Periodic minorants for the fluxonium potential 2φ² − 16 cos φ

A Josephson junction shunted by an inductor, at zero flux, has H = 4n² + V in units of its charging energy, with V = 2φ² − 16 cos φ. Here n = −i d/dφ, and φ runs over the whole line. Bound the two lowest levels, E₀ and E₁.

Bounds, including those on π² and E₁ − E₀, are rounded outwards (lower ones down, upper ones up). Gaps come from the printed numbers.

Replacing the cosine by −16 leaves an oscillator of frequency √32, so E₀ ≥ −13.18 and E₁ ≥ −7.52. To do better, take a whole number M, put z = cos(φ/M), and keep the first J of the positive terms in φ² = M²[2(1 − z) + (1/3)(1 − z)² + (4/45)(1 − z)³ + …], for |φ| ≤ πM. Neumann cuts at ±πM only lower the levels, so in each parity the lesser of the inner level and the least V outside is a lower bound. With M = 2, V > 62.4 outside, as π² > 9.8, and J = 1 gives V ≥ −32z² − 16z + 32 inside. The inner problem's lowest even and odd states ψ have the sign of a factor G, so μₜ = ∫zᵗGψ dφ are moments of a positive measure (Handy and Bessis). Write (H − E)Gh(z) = GR, with primes for d/dz. Then ∫GRψ dφ = 0 is their recursion.
For E₀, with G = 1 and μ₀ = 1:
  R = (z² − 1)h″ + zh′ + (−32z² − 16z + 32 − E)h
  −32μₜ₊₂ − 16μₜ₊₁ + [(t² + 32) − E]μₜ − t(t − 1)μₜ₋₂ = 0
  μ₂ = (32 − E − 16μ₁)/32
  μ₃ = (−32 + E + 82μ₁ − 2Eμ₁)/64
  μ₄ = (1344 − 76E + E² − 1232μ₁ + 32Eμ₁)/1024
At E = −10.5,
  h = z⁴ − 2z³ + 1.6z² − 0.6z + 0.108
  h′ = 4z³ − 6z² + 3.2z − 0.6
  h″ = 12z² − 12z + 3.2
  R = −32z⁶ + 48z⁵ + 39.3z⁴ − 109.4z³ + 68.544z² − 15.828z + 1.39
R is positive for −1 < z < 1. As h > 0 too, the local energy E + R/h exceeds E, and E₀ > −10.5 (Barta).
For E₁, with G = sin(φ/4) and μ₀ = 1:
  R = (z² − 1)h″ + (2z + 1)h′ + (−32z² − 16z + 32.25 − E)h
  −32μₜ₊₂ − 16μₜ₊₁ + [0.25(4t² + 4t + 129) − E]μₜ + tμₜ₋₁ − t(t − 1)μₜ₋₂ = 0
  μ₂ = (129 − 4E − 64μ₁)/128
  μ₃ = (−121 + 4E + 338μ₁ − 8Eμ₁)/256
  μ₄ = (22585 − 1256E + 16E² − 19584μ₁ + 512Eμ₁)/16384
At E = 1.2,
  h = z⁶ − z⁵ + 0.2z⁴ + 0.2z³ + 0.1z² − 0.09z + 0.032
  h′ = 6z⁵ − 5z⁴ + 0.8z³ + 0.6z² + 0.2z − 0.09
  h″ = 30z⁴ − 20z³ + 2.4z² + 1.2z + 0.2
  R = −32z⁸ + 16z⁷ + 82.65z⁶ − 64.65z⁵ − 31.19z⁴ + 30.69z³ + 2.321z² − 4.4865z + 0.7036
R is positive for −1 < z < 1, with minimum 0.0061 at z ≈ 0.797. Also h > 0, so E₁ > 1.2.

The table has the best bounds found for other M and J too, each with an exactly checked h. Diagonalization guides the choice of M, E and the highest moment, and the times leave out the lower orders run first. The gap is from E₀'s lower bound to its best upper bound, which is given below, relative to E₁ − E₀ ≈ 11.8.

M | J | highest moment in either parity | E₀ ≥ | E₁ ≥ | gap | seconds
2 | 1 | 16 | −9.895 | 1.844 | 0.0013 | 0.3
2 | 2 | 16 | −9.88072 | 1.9191 | 7.1×10⁻⁵ | 0.3
3 | 1 | 20 | −9.8865 | 1.889 | 5.6×10⁻⁴ | 0.4
3 | 3 | 24 | −9.879897 | 1.925849 | 1.2×10⁻⁶ | 0.5
4 | 4 | 32 | −9.8798872 | 1.92593351 | 3.2×10⁻⁷ | 0.9
5 | 8 | 40 | −9.87988415 | 1.925934278 | 6.4×10⁻⁸ | 3

For M = 3 and J = 3 the potential is −65.6z³ + 10.8z² − 4.8z + 43.6. Moments up to z⁴, z⁸, z¹², z¹⁶ and z²⁰ give E₀ ≥ −15.8, −10.38, −9.897, −9.88028 and −9.879897.

From above, a Gaussian of variance v, and φ times it, have the energies
  1/v + 2v − 16 exp(−0.5v)
  3/v + 6v − 16(1 − v) exp(−0.5v)

oscillator states of each parity | v | E₀ ≤ | E₁ ≤
1 | 0.4 | −9.799 | 2.05
4 | 0.4 | −9.879869 | 1.926015
12 | 0.4 | −9.87988340 | 1.925934318
45 | 0.3 | −9.87988340 | 1.925934318

So the best bounds put the transition energy E₁ − E₀ in [11.805817678, 11.805818468].